Magnetization curves of an Ising model on the three-layer fcc(111) film, with J₁, J₁′, J₁″ and J₃′

The infinite three-layer fcc(111) film consists of the integer points (x, y, z) with x − y ≡ z mod 3 and z = 0, 2 (type A) or 1 (type B), with metric R² = x² + xy + y² + 2z². Each site has a spin σ = ±1, and H = Σ J σᵢσⱼ, counting each pair once, with couplings labelled by symmetry class.

class | R² | example | pairs per site
1 | 3 | (0,0,0) to (1,1,0), A–A | 2
1′ | 3 | (0,0,0) to (1,0,1), A–B | 2
1″ | 3 | (1,0,1) to (0,2,1), B–B | 1
3′ | 9 | (0,0,0) to (3,0,0), A–A, Δz = 0 | 2

Bound the least energy per site E₀ at each magnetization M from 0 to 1, for (J₁, J₁′, J₁″, J₃′) = (12, 7, 4, 7), (10, −1, 8, 3) and (5, 3, 4, 1).

With spatial averages M = ⟨σ⟩ and C = ⟨σᵢσⱼ⟩, the energy per site is E = 2J₁C₁ + 2J₁′C₁′ + J₁″C₁″ + 2J₃′C₃′. An inequality that holds in every state of a small cluster can be averaged over all the cluster's symmetry images. That makes it a linear constraint on these moments in any configuration, periodic or not. Below, a, b, c, … are the values on a cluster's sites, in order, and brackets give the classes of their pairs. Coexisting domains of two structures attain the chord between their points (M, E). Kanamori's method proves a chord to be E₀ by writing E minus the chord as a sum of nonnegative terms. Overall M = (2M_A + M_B)/3.

For (12, 7, 4, 7), E = 24C₁ + 14C₁′ + 4C₁″ + 14C₃′. A search of periodic cells suggests these structures, with moments (M_A, M_B, C₁, C₁′, C₁″, C₃′):
I: σ = −1 only where x + y ≡ 0 mod 2 (6-site cell); (0, 0, −1/3, −1/3, −1/3, −1/3); M = 0, E = −56/3
II: σ = −1 only at (0,0,0), (3,0,0), (0,2,1), (2,0,2), (0,1,2), with periods (2,2,0), (−2,4,0) (12-site cell); (0, 1/2, −1/3, −1/6, 0, −1/3); M = 1/6, E = −15
III: σ = −1 only where x − y ≡ 0, 5 mod 6 (6-site cell); (0, 1, −1/3, 0, 1, −1/3); M = 1/3, E = −26/3
IV: σ = −1 only at (0,0,0), (0,2,1), (2,0,2), with periods (2,2,0), (−2,4,0) (12-site cell); (1/2, 1/2, 0, 0, 0, 0); M = 1/2, E = 0
V: σ = −1 only at (0,0,0), (3,1,2), with periods (2,2,0), (−2,4,0) (12-site cell); (1/2, 1, 0, 1/2, 1, 0); M = 2/3, E = 11
VI: σ = +1 everywhere; (1, 1, 1, 1, 1, 1); M = 1, E = 56

On the equilateral triangle a (0,0,0), b (3,0,0), c (0,3,0) [types AAA; all pairs in class 3′], ⟨(a+b+c)²⟩ = 3 + 6C₃′ ≥ 1, as the sum is odd, so L₁ = 1 + 3C₃′ ≥ 0.
On the equilateral triangle a (2,−1,0), b (0,0,0), c (1,1,0) [types AAA; all pairs in class 1], (a+b+c)² ≥ 1 gives L₂ = 1 + 3C₁ ≥ 0.
On the centred triangle a (0,0,0), b (3,0,0), c (1,1,0), d (0,3,0) [types AAAA; ac, bc, cd in class 1; ab, ad, bd in 3′], ⟨(a+b+c+d−1)²⟩ = 5 − 8M_A + 6C₁ + 6C₃′ ≥ 1, so L₃ = 2 − 4M_A + 3C₁ + 3C₃′ ≥ 0.
On the regular tetrahedron a (2,−1,0), b (0,0,0), c (1,1,0), d (1,0,1) [types AAAB; ab, ac, bc in 1; ad, bd, cd in 1′], ⟨(a+b+c+d−1)²⟩ = 5 − 6M_A − 2M_B + 6C₁ + 6C₁′ ≥ 1, so L₄ = 2 − 3M_A − M_B + 3C₁ + 3C₁′ ≥ 0.
On the regular tetrahedron a (0,0,0), b (0,−1,1), c (1,0,1), d (−1,1,1) [types ABBB; ab, ac, ad in 1′; bc, bd, cd in 1″], ⟨(a+b+c+d−1)²⟩ = 5 − 2M_A − 6M_B + 6C₁′ + 6C₁″ ≥ 1, so L₅ = 2 − M_A − 3M_B + 3C₁′ + 3C₁″ ≥ 0.
Chord I–II is exact, as E − (22M − 56/3) = (23/6)L₁ + (23/6)L₂ + (5/6)L₃ + (10/3)L₄ + (4/3)L₅ ≥ 0.
On (1,0,1), (0,2,1) [types BB; in class 1″], L₆ = ⟨(1−a)(1−b)⟩ = 1 − 2M_B + C₁″ ≥ 0.
Chord II–III is exact, as E − (38M − 64/3) = (11/6)L₁ + (1/2)L₂ + (17/6)L₃ + (14/3)L₄ + 4L₆ ≥ 0.
On (0,0,0), (1,0,1) [types AB; in class 1′], L₇ = ⟨(1−a)(1−b)⟩ = 1 − M_A − M_B + C₁′ ≥ 0.
On the rhombus a (2,−1,0), b (0,0,0), c (3,0,0), d (1,1,0) [types AAAA; ab, ac, ad, bd, cd in 1; bc in 3′], ⟨(a+b+c+d−1)²⟩ = 5 − 8M_A + 10C₁ + 2C₃′ ≥ 1, so L₈ = 2 − 4M_A + 5C₁ + C₃′ ≥ 0.
Chord III–IV is exact, as E − (52M − 26) = (53/12)L₃ + (7/3)L₄ + 4L₆ + 7L₇ + (3/4)L₈ ≥ 0.
On (0,0,0), (3,0,0) [types AA; in class 3′], L₉ = ⟨(1−a)(1−b)⟩ = 1 − 2M_A + C₃′ ≥ 0.
Chord IV–V is exact, as E − (66M − 33) = (19/8)L₃ + 4L₆ + 14L₇ + (27/8)L₈ + (7/2)L₉ ≥ 0.
On (0,0,0), (1,1,0) [types AA; in class 1], L₁₀ = ⟨(1−a)(1−b)⟩ = 1 − 2M_A + C₁ ≥ 0.
Chord V–VI is exact, as E − (135M − 79) = 4L₆ + 14L₇ + 14L₉ + 24L₁₀ + 23(1 − M_B) ≥ 0.

So in a field, with energy E − hM, M = 0 for 0 < h < 22, M = 1/6 for 22 < h < 38, M = 1/3 for 38 < h < 52, M = 1/2 for 52 < h < 66, M = 2/3 for 66 < h < 135 and M = 1 for h > 135. A linear program at fixed M also bounds E₀, starting from the range that the one-site moments leave each term alone (Fréchet's inequalities). The table gives its bound at the M of I, II, III, IV and V as larger clusters are admitted, and the worst gap there, relative to the 56/3 by which I beats a random arrangement with the same M, which has E = 0.

M | 0 | 1/6 | 1/3 | 1/2 | 2/3 | gap
each term alone (Fréchet) | −56 | −45 | −34 | −23/2 | 11 | 200%
plus L on ≤ 3 sites | −92/3 | −163/6 | −56/3 | −23/3 | 11 | 65%
plus L on ≤ 4 sites | −56/3 | −15 | −26/3 | 0 | 11 | 0

For (10, −1, 8, 3), E = 20C₁ − 2C₁′ + 8C₁″ + 6C₃′. The candidates are:
VII: σ = −1 only where x + y + z ≡ 0 mod 2 (6-site cell); (0, 0, −1/3, 1/3, −1/3, −1/3); M = 0, E = −12
VIII: σ = −1 only where 3x + 3y + z ≡ 0, 1, 5, 6, 10, 11, 12, 17 mod 18 (18-site cell); (0, 1/3, −1/3, 0, −1/3, −1/3); M = 1/9, E = −34/3
IX: σ = −1 only at (0,0,0), (2,2,0), (4,4,0), (1,0,1), (4,0,1), (1,3,1), (4,3,1), (1,−1,2), (3,1,2), (−1,3,2), with periods (6,0,0), (0,6,0) (36-site cell); (1/2, 1/3, 0, 1/6, −1/3, 0); M = 4/9, E = −3
X: σ = −1 only at (0,0,0), (1,3,1), (1,2,2), with periods (2,2,0), (−2,4,0) (12-site cell); (1/2, 1/2, 0, 1/3, 0, 0); M = 1/2, E = −2/3
V: M = 2/3, E = 7
VI: M = 1, E = 32

On (1,0,1), (2,1,1), (0,2,1) [types BBB; all pairs in class 1″], (a+b+c)² ≥ 1 gives L₁₁ = 1 + 3C₁″ ≥ 0.
On the sites of L₅, ⟨(b+c+d−a−1)²⟩ = 5 + 2M_A − 6M_B − 6C₁′ + 6C₁″ ≥ 1, so L₁₂ = 2 + M_A − 3M_B − 3C₁′ + 3C₁″ ≥ 0.
Chord VII–VIII is exact, as E − (6M − 12) = (5/6)L₁ + (11/2)L₂ + (7/6)L₃ + 2L₁₁ + (2/3)L₁₂ ≥ 0.
Chord VIII–IX is exact, as E − (25M − 127/9) = (5/6)L₃ + (19/6)L₆ + (7/2)L₈ + (17/18)L₁₁ + (2/3)L₁₂ ≥ 0.
Chord IX–X is exact, as E − (42M − 65/3) = (37/24)L₃ + 6L₆ + (11/8)L₈ + (17/2)L₁₀ + (2/3)L₁₂ ≥ 0.
On the sites of L₄, ⟨(a+b+c−d−1)²⟩ = 5 − 6M_A + 2M_B + 6C₁ − 6C₁′ ≥ 1, so L₁₃ = 2 − 3M_A + M_B + 3C₁ − 3C₁′ ≥ 0.
Chord X–V is exact, as E − (46M − 71/3) = 8L₆ + (29/12)L₈ + (43/12)L₉ + (71/12)L₁₀ + (2/3)L₁₃ ≥ 0.
Chord V–VI is exact, as E − (75M − 43) = 8L₆ + 6L₉ + 18L₁₀ + (2/3)L₁₃ + (29/3)(1 − M_B) ≥ 0.
So M = 0 for 0 < h < 6, M = 1/9 for 6 < h < 25, M = 4/9 for 25 < h < 42, M = 1/2 for 42 < h < 46, M = 2/3 for 46 < h < 75 and M = 1 for h > 75. At M = 0 the linear program's bound, with Fréchet's inequalities always kept, drops from −12 to −113/9 without L₁, −125/9 without L₂, −14 without L₁₁ and −262/21 without L₁₂. No other single L matters there.

For (5, 3, 4, 1), E = 10C₁ + 6C₁′ + 4C₁″ + 2C₃′. The candidates are:
I: M = 0, E = −22/3
II: M = 1/6, E = −5
IV: M = 1/2, E = 0
V: M = 2/3, E = 7
VI: M = 1, E = 22

Chord I–II is exact, as E − (14M − 22/3) = (1/3)L₂ + (1/4)L₃ + (2/3)L₄ + (4/3)L₅ + (5/4)L₈ ≥ 0.
Chord II–IV is exact, as E − (15M − 15/2) = (3/16)L₃ + (3/4)L₄ + (5/4)L₅ + (1/4)L₆ + (23/16)L₈ ≥ 0.
Chord IV–V is exact, as E − (42M − 21) = (1/4)L₃ + 4L₆ + 6L₇ + (5/4)L₉ + (37/4)L₁₀ ≥ 0.
Chord V–VI is exact, as E − (45M − 23) = 4L₆ + 6L₇ + 2L₉ + 10L₁₀ + (1 − M_B) ≥ 0.
So M = 0 for 0 < h < 14, M = 1/6 for 14 < h < 15, M = 1/2 for 15 < h < 42, M = 2/3 for 42 < h < 45 and M = 1 for h > 45. At M = 0 the linear program's bound drops from −22/3 to −52/7 without L₂, −26/3 without L₄ and −23/3 without L₅. No other single L matters there.

The searches whose results were kept took 0.02 s, with candidate clusters and inequalities already listed.